The order of the low levels of LiHe₂⁵⁺ (isosceles triangle with apex angle 90°, R = 2 bohr)

Two electrons move in the continuum around fixed nuclei: Li and He(2) are each a distance R from He(1), at an angle of 90°, where R = 2. In atomic units Ĥ = h₁ + h₂ + 1/r₁₂, with h = −∇²/2 − 3/r_Li − 2/r_He(1) − 2/r_He(2). Energies omit the nuclear repulsion, 4/2 + 6/2 + 6/2.8284 ≈ 7.121. The point group is Cs, with Li at (1.28, 0, 0), He(1) at (−0.51, −0.89, 0) and He(2) at (−1.41, 0.89, 0). Levels are numbered 1¹A′, 2¹A′, … in each sector. How much of their order can be proved?

Bounds are rounded outwards (lower ones down, upper ones up). Gaps come from the printed numbers.

The states of h below −1.18 are counted by the eigenvalues above 1 of its Birman–Schwinger kernel. Expanding that in 1950 Sturmians, with a bound on the rest, shows that eigenvalue number 28 is at most 0.991, so there are only 27: 18×a′ + 9×a″. Gaussian orbitals |i⟩ approximate those, and 7×a′ + 3×a″ more allow for correlation. Bounds on their residuals prove h ≥ Σ eᵢ|i⟩⟨i| − 1.18(1 − P), where P projects on all 37. These are the main ones used below, with their radius about the centre of charge, their mean inverse distance from each kind of centre (which shows where they sit) and their e:

orbital | √⟨r²⟩ | ⟨1/r_Li⟩ | ⟨1/r_He(1)⟩ | ⟨1/r_He(2)⟩ | e
1a′ | 1.36 | 2.98 | 0.52 | 0.36 | −6.257
2a′ | 1.25 | 0.56 | 1.81 | 0.68 | −4.622
3a′ | 1.71 | 0.40 | 0.79 | 1.82 | −4.012
4a′ | 1.53 | 0.80 | 0.67 | 0.62 | −2.911
1a″ | 1.7 | 0.69 | 0.60 | 0.44 | −2.861

Without repulsion a configuration has its bare energy, the sum of its e. A state with an electron outside P is only known to lie above −6.257 − 1.18 = −7.437, a ceiling on every bound from these orbitals. Bazley's projection restores part of the repulsion: by Cauchy–Schwarz, 1/r₁₂ is at least the operator that is (Q r₁₂ Q)⁻¹ on a set Q of configurations and 0 elsewhere, so that replacement lowers every level. Here Q holds all 1369 products, and the true Ĥ in the same space gives upper bounds (37 s). Each gap is relative to the level's distance below the one-electron ion at −6.225.

level | leading configuration (uncertified) | its bare energy | lower | upper | gap
1¹A′ | (1a′)² 87% | −6.257 − 6.257 = −12.514 | −10.980 | −10.789 | 4.2%
1³A′ | 1a′ 2a′ 97% | −6.257 − 4.622 = −10.879 | −10.375 | −10.305 | 1.7%
2¹A′ | 1a′ 2a′ 85% | −6.257 − 4.622 = −10.879 | −10.314 | −10.215 | 2.5%
2³A′ | 1a′ 3a′ 98% | −6.257 − 4.012 = −10.269 | −9.873 | −9.815 | 1.6%
3¹A′ | 1a′ 3a′ 95% | −6.257 − 4.012 = −10.269 | −9.868 | −9.805 | 1.8%
3³A′ | 1a′ 4a′ 95% | −6.257 − 2.911 = −9.168 | −8.556 | −8.504 | 2.3%
1³A″ | 1a′ 1a″ 91% | −6.257 − 2.861 = −9.118 | −8.550 | −8.507 | 1.9%
1¹A″ | 1a′ 1a″ 86% | −6.257 − 2.861 = −9.118 | −8.527 | −8.478 | 2.2%
4¹A′ | 1a′ 4a′ 89% | −6.257 − 2.911 = −9.168 | −8.489 | −8.411 | 3.6%

The same calculation puts every other level at −8.386 or above, so exactly 5·1 + 4·3 = 17 states lie lower, counting each level's spin and spatial degeneracy. The proved order is 1¹A′ < {1³A′, 2¹A′} < {2³A′, 3¹A′} < {3³A′, 1³A″, 1¹A″, 4¹A′}, with chains of overlapping enclosures in braces. Within braces, 3³A′ and 1³A″ lie below 4¹A′. Repulsion puts 1³A″ below 4¹A′, although 1a′ 1a″ starts 0.050 above 1a′ 4a′.

Separate Temple–Lehmann bounds with correlated Gaussians narrow 1¹A′ to [−10.80012, −10.800010], 1³A′ to [−10.306226, −10.305822], 2¹A′ to [−10.21919, −10.21899], 3¹A′ to [−9.80706, −9.80674] and 1³A″ to [−8.51084, −8.50923]. That sharpens the order to 1¹A′ < 1³A′ < 2¹A′ < 2³A′ < 3¹A′ < {3³A′, 1¹A″, 1³A″, 4¹A′}. Within braces, 3³A′ and 1³A″ lie below 4¹A′.

Where one configuration makes up at least half of both a triplet and a singlet of the same symmetry, the best of these enclosures test Hund's rule. The means are those of the pure configuration in each spin:

configuration | levels | ⟨r₁₂⟩ | ⟨1/r₁₂⟩ | singlet − triplet | lower level
1a′ 2a′ | 1³A′, 2¹A′ | 2.10, 2.06 | 0.521, 0.579 | [0.086632, 0.087236] | triplet
1a′ 3a′ | 2³A′, 3¹A′ | 2.69, 2.68 | 0.399, 0.405 | [0.00794, 0.06626] | triplet
1a′ 4a′ | 3³A′, 4¹A′ | 1.84, 1.76 | 0.670, 0.807 | [0.015, 0.145] | triplet
1a′ 1a″ | 1³A″, 1¹A″ | 1.86, 1.79 | 0.642, 0.724 | [−0.01777, 0.03284] | undecided